H in a slab of width 20 and in an electric field of 0.003, m = 2: bounding the electron's mean position along the axis from both sides by a moment bootstrap

An electron moves at distance r from a nucleus of charge 1 fixed at the origin. An electric field of 0.003 is parallel to z. A hard wall confines it to −10 ≤ z ≤ 10. E is the lowest level with angular momentum 2 about the z axis. In atomic units
  H = −∇²/2 + V, with V = 3z/1000 − 1/r.
Take it as known from a trial state that E ≤ −0.0546271. The trial state's other means are not bounds, however. The task is to bound the electron's mean position along the axis in the exact state, without a basis set.

The configurations are |z| ≤ r with −10 ≤ z ≤ 10. The lowest state is unique and has no nodes beyond those that its symmetry forces, so it is χ times a function of r and z, where χ = (x + iy)². As ∇²χ = 0, ∇²(χf) = χΔf, where Δf = ∇²f + 2∇χ·∇f/χ. Then
  |∇r|² = 1, |∇z|² = 1, ∇r·∇z = z/r, Δr = 6/r, Δz = 0.
The quantity to bound is the mean of O = z. In the trial state, which comes from a large variational calculation, this mean is about −1.25 (computed).

Let ψ be the lowest state, ⟨X⟩ the mean of X with weight |ψ|², and g = ∇ ln(ψ/χ). For any function f, ⟨f(H − E)⟩ = 0, which after integrating by parts reads
  ⟨f|g|²/2 + f(V − E) − Δf/4⟩ = 0.
For any vector field Y, integrating by parts gives
  ⟨Y·g + div Y/2⟩ = 0,
where div includes the weight |χ|², so that div(h∇v) = ∇h·∇v + hΔv. Here Y and ∇f must stay bounded near the charges, have no jumps, and grow at most like a power, so that no boundary term is left. The bootstrap keeps a few of these identities, forgets that they come from a wave function, and allows any probability distribution of the configuration and of g that satisfies them. The bound is the most extreme mean of any allowed distribution. An identity that this distribution already satisfies can't improve it alone. One that it violates may not either, if other distributions tie with it. To prove a bound, add the identities with multipliers, so that f and Y become sums. Completing the square in g gives
  ⟨f(V − E) − Δf/4 + div Y/2 − |Y|²/(2f)⟩ ≤ 0, provided that f ≥ 0.
As f ≥ 0, this stays true with E raised to −0.0546271. Call the function in these brackets U. Then if O + U ≥ C everywhere, ⟨O⟩ ≥ C, and if O − U ≤ C everywhere, ⟨O⟩ ≤ C. “Proved” means that this was verified rigorously for all configurations by Bernstein subdivision. Proved bounds are rounded outwards. Limits are for ε → 0⁺, and a vanishing probability can still add to a mean that is large there. The distributions are rounded, so they meet even the kept identities only to within about 3% of their terms.

Each round scans a list of 26 simple identities (27 for the upper bound) for single additions, taking each f with its matching Y. It also looks for groups, by adding all the identities up to some degree and, if they gain, dropping the least useful in turn. It sets aside additions that gain too little, are numerically doubtful, or would bring more than 6 new identities or 14 in all. Of the rest it keeps the one with the largest estimate of ln(old gap/new gap)/(n + 1), even if another has a better bound. Here n is the number of identities added, and the gap is to the trial state's mean of O. Any other additions shown are picked afterwards, and only if their bounds are worse and don't nearly tie. The tests on the distributions also come afterwards, and play no part in the choice.

First the lower bound. Start with (1) and (2):
  (1) f = 1: ⟨|g|²⟩/2 + 3⟨z⟩/1000 − ⟨1/r⟩ − E = 0.
  (2) Y = ∇r: ⟨∇r·g⟩ + 3⟨1/r⟩ = 0.
These alone give nothing beyond the range of O itself (computed).

Round 1. Some of the candidate identities:
  (3) Y = z∇z: ⟨z∇z·g⟩ + 1/2 = 0.
  (4) f = z²: ⟨z²|g|²⟩/2 − 1/2 − ⟨z²/r⟩ + 3⟨z³⟩/1000 − E⟨z²⟩ = 0.
  (5) Y = z²∇r: ⟨z²∇r·g⟩ + 4⟨z²/r⟩ = 0.
  (6) Y = z²∇z: ⟨z²∇z·g⟩ + ⟨z⟩ = 0.
  (7) f = z³: ⟨z³|g|²⟩/2 − 3⟨z⟩/2 − ⟨z³/r⟩ + 3⟨z⁴⟩/1000 − E⟨z³⟩ = 0.
  (8) Y = z³∇z: ⟨z³∇z·g⟩ + 3⟨z²⟩/2 = 0.
  (9) Y = z³∇r: ⟨z³∇r·g⟩ + 9⟨z³/r⟩/2 = 0.
  (10) f = z: ⟨z|g|²⟩/2 + 3⟨z²⟩/1000 − ⟨z/r⟩ − E⟨z⟩ = 0.
  (11) Y = z∇r: ⟨z∇r·g⟩ + 7⟨z/r⟩/2 = 0.
  (12) f = r²: ⟨r²|g|²⟩/2 − 7/2 − ⟨r⟩ + 3⟨r²z⟩/1000 − E⟨r²⟩ = 0.
  (13) Y = r²∇r: ⟨r²∇r·g⟩ + 4⟨r⟩ = 0.
  (14) Y = ∇z: ⟨∇z·g⟩ = 0.
Adding identities to those kept so far would give (computed):
  (3): no gain (meaning under about 1% of what is left to gain)
  (10) and (11): no gain
  (4), (5), (6), (7), (8) and (9): ⟨O⟩ ≥ −4.6
  (12) and (13): no gain
  (14): no gain
Keep (4), (5), (6), (7), (8) and (9). Leaving one of them out would give, for example (computed):
  (4), (5), (6), (7) and (8) alone: ⟨O⟩ ≥ −6.1
  (4), (5), (6), (7) and (9) alone: ⟨O⟩ ≥ −7.0
With f = 1 + 7.4z² + 0.7z³ and Y = (0.6 + 1.7z² + 0.15z³)∇r + (0.87z² + 0.08z³)∇z, ⟨O⟩ ≥ −4.7 is proved.
One more round was tried, but did not end in a better proved bound.

Now the upper bound. Start with (1) and (2).
With f = 333 and Y = 111∇r, ⟨O⟩ ≤ 0.32 is proved.
The allowed distribution with the largest ⟨O⟩ is about this one (computed), which no wave function has:
  probability 0.969 at r = 20, z = 0 (at 90° to +z), with g = −0.333∇r
  probability 0.031 at r = 10, z = 10 (at the wall, along +z), with g = −0.333∇r
  probability 0.06ε at r = ε, z = 0 (at the origin, at 90° to +z), with g = −0.333∇r

Round 1. Some of the candidate identities, tested on this distribution with E = −0.0546271:
  (14) as above.
    Here the left side is −0.0103.
  (10) as above.
    Here the left side is 0.0172 + 0.0093 − 0.0310 + 0.0169 ≈ 0.0124.
  (11) as above.
    Here the left side is −0.103 + 0.109 ≈ 0.006.
  (15) f = r: ⟨r|g|²⟩/2 − 3⟨1/r⟩/2 − 1 + 3⟨rz⟩/1000 − E⟨r⟩ = 0.
    Here the left side is 1.09 − 0.17 − 1.00 + 0.009 + 1.08 ≈ 1.01.
  (3) as above.
    Here the left side is −0.103 + 0.500 ≈ 0.397.
  (16) Y = r∇r: ⟨r∇r·g⟩ + 7/2 = 0.
    Here the left side is −6.56 + 3.50 ≈ −3.06.
  (6) as above.
    Here the left side is −1.03 + 0.31 ≈ −0.72.
  (4) as above.
    Here the left side is 0.172 − 0.500 − 0.310 + 0.093 + 0.169 ≈ −0.376.
  (5) as above.
    Here the left side is −1.03 + 1.24 ≈ 0.21.
Adding identities to those kept so far would give (computed):
  (15) and (16): no gain
  (6): no gain
  (3), (10), (11), (14) and (15): ⟨O⟩ ≤ −0.23
  (14): no gain
  (4) and (5): no gain
Keep (3), (10), (11), (14) and (15). Leaving one of them out would give, for example (computed):
  (10), (11), (14) and (15) alone: ⟨O⟩ ≤ 0.20
  (3), (10), (11) and (14) alone: ⟨O⟩ ≤ −0.11
With f = 299 + 0.4r + 26z and Y = (102 + 8z)∇r + (7.2 + 1.4z)∇z, ⟨O⟩ ≤ −0.17 is proved.

Round 2. Adding identities to those kept so far would give (computed):
  (12) and (13): no gain
  (6): ⟨O⟩ ≤ −0.25
  (16): no gain
  (5): ⟨O⟩ ≤ −0.40
Keep (5). With f = 359 + 0.06r + 26.6z and Y = (120 + 9z + 0.15z²)∇r + (14 + 2z)∇z, ⟨O⟩ ≤ −0.36 is proved.

Round 3. Adding identities to those kept so far would give (computed):
  (4), (6), (7) and (8): ⟨O⟩ ≤ −0.85
  (6): ⟨O⟩ ≤ −0.48
  (4): ⟨O⟩ ≤ −0.45
Keep (4), (6), (7) and (8). Leaving one of them out would give, for example (computed):
  (4), (6) and (7) alone: ⟨O⟩ ≤ −0.60
  (4), (6) and (8) alone: ⟨O⟩ ≤ −0.63
With f = 285.5 + 0.2r + 44.3z + 1.2z² − 0.05z³ and Y = (96 + 14.3z + 0.64z²)∇r + (17 + 4.5z + 0.13z² − 0.018z³)∇z, ⟨O⟩ ≤ −0.83 is proved.
One more round was tried, but did not end in a better proved bound.

Together, −4.7 ≤ ⟨O⟩ ≤ −0.83.